Testing six moments of three qubits

X, Y, Z are Pauli matrices. Does any state have these means?
  (a) ⟨X₁X₃⟩ = 0, ⟨Z₁Z₂⟩ = −0.1, ⟨X₁X₂Z₃⟩ = −0.5, ⟨Y₁Y₂X₃⟩ = 0.5, ⟨Y₁Y₂Z₃⟩ = 0.3, ⟨Z₁Y₂Y₃⟩ = 0.3
  (b) ⟨X₁X₃⟩ = −1, ⟨Z₁Z₂⟩ = 0, ⟨X₁X₂Z₃⟩ = 0, ⟨Y₁Y₂X₃⟩ = 0.4, ⟨Y₁Y₂Z₃⟩ = −0.6, ⟨Z₁Y₂Y₃⟩ = 0.8
  (c) ⟨X₁X₃⟩ = 0.5, ⟨Z₁Z₂⟩ = −0.5, ⟨X₁X₂Z₃⟩ = 0.1, ⟨Y₁Y₂X₃⟩ = 0.7, ⟨Y₁Y₂Z₃⟩ = −0.3, ⟨Z₁Y₂Y₃⟩ = −0.7
  (d) ⟨X₁X₃⟩ = −0.6, ⟨Z₁Z₂⟩ = 0.6, ⟨X₁X₂Z₃⟩ = −0.4, ⟨Y₁Y₂X₃⟩ = −0.4, ⟨Y₁Y₂Z₃⟩ = 0.6, ⟨Z₁Y₂Y₃⟩ = −0.8

(a) For A = x₁·Z₁X₂ + x₂·iY₂ + x₃·iY₁Z₃ + x₄·iZ₁Y₃ + x₅·Y₂Y₃ with real x, every state has ⟨A†A⟩ = xᵀMx ≥ 0. Here Mᵢⱼ is the real part of ⟨Oᵢ†Oⱼ⟩, for the operators O in A:
  M₁₁ = 1; M₁₂ = −⟨Z₁Z₂⟩; M₁₃ = ⟨X₁X₂Z₃⟩; M₁₄ = 0; M₁₅ = 0
  M₂₂ = 1; M₂₃ = ⟨Y₁Y₂Z₃⟩; M₂₄ = ⟨Z₁Y₂Y₃⟩; M₂₅ = 0
  M₃₃ = 1; M₃₄ = ⟨X₁X₃⟩; M₃₅ = −⟨Y₁Y₂X₃⟩
  M₄₄ = 1; M₄₅ = 0
  M₅₅ = 1
With the given numbers, M = [[1, 0.1, −0.5, 0, 0], [0.1, 1, 0.3, 0.3, 0], [−0.5, 0.3, 1, 0, −0.5], [0, 0.3, 0, 1, 0], [0, 0, −0.5, 0, 1]]. No principal 2 × 2 minor is negative. Completing squares,
  10xᵀMx = (5/2)(−x₃ + 2x₅)² + (1/10)(3x₂ + 10x₄)² + (1/10)(10x₁ + x₂ − 5x₃)² + (1/20)(7x₂ + 10x₃)² + (131/20)x₂².

No square has a negative coefficient, which proves nothing by itself. But the means are those of 2|↑↑↑⟩ + |↑↑↓⟩ + 3|↑↓↑⟩ + |↑↓↓⟩ + |↓↑↓⟩ − 2|↓↓↑⟩ (with Z = 1 on ↑), of squared norm 20.

(b) With the given numbers, M = [[1, 0, 0, 0, 0], [0, 1, −0.6, 0.8, 0], [0, −0.6, 1, −1, −0.4], [0, 0.8, −1, 1, 0], [0, 0, −0.4, 0, 1]]. Completing squares,
  5xᵀMx = 5x₁² + (1/5)(−2x₃ + 5x₅)² + (1/5)(5x₂ − 3x₃ + 4x₄)² + (1/45)(−13x₃ + 9x₄)² − (61/45)x₃².

The squared forms are independent, so a negative coefficient makes xᵀMx negative for some x, and no state has these means. For example, A = 2iY₁Z₃ + 2iZ₁Y₃ + Y₂Y₃ demands 9 + 8⟨X₁X₃⟩ − 4⟨Y₁Y₂X₃⟩ ≥ 0, but 9 + 8·(−1) − 4·0.4 = −0.6.

(c) With the given numbers, M = [[1, 0.5, 0.1, 0, 0], [0.5, 1, −0.3, −0.7, 0], [0.1, −0.3, 1, 0.5, −0.7], [0, −0.7, 0.5, 1, 0], [0, 0, −0.7, 0, 1]]. Completing squares,
  10xᵀMx = (1/10)(−7x₃ + 10x₅)² + (1/10)(10x₁ + 5x₂ + x₃)² + (1/20)(−7x₂ + 10x₃ + 10x₄)² + (1/20)(−7x₂ + 10x₄)² + (13/5)x₂².

The means pass, and are those of 2|↑↑↑⟩ + |↑↓↑⟩ + 3|↑↓↓⟩ + 2|↓↑↑⟩ + |↓↑↓⟩ + |↓↓↑⟩, of squared norm 20.

(d) With the given numbers, M = [[1, −0.6, −0.4, 0, 0], [−0.6, 1, 0.6, −0.8, 0], [−0.4, 0.6, 1, −0.6, 0.4], [0, −0.8, −0.6, 1, 0], [0, 0, 0.4, 0, 1]]. Completing squares,
  5xᵀMx = (1/5)(2x₃ + 5x₅)² + (1/5)(5x₁ − 3x₂ − 2x₃)² + (1/5)(−4x₂ − 3x₃ + 5x₄)² + (1/40)(−3x₂ + 8x₃)² − (9/40)x₂².

No state has these means: A = 2Z₁X₂ + 3iY₂ + iY₁Z₃ + 3iZ₁Y₃ demands 23 − 12⟨Z₁Z₂⟩ + 4⟨X₁X₂Z₃⟩ + 6⟨Y₁Y₂Z₃⟩ + 18⟨Z₁Y₂Y₃⟩ + 6⟨X₁X₃⟩ ≥ 0, but 23 − 12·0.6 + 4·(−0.4) + 6·0.6 + 18·(−0.8) + 6·(−0.6) = −0.2.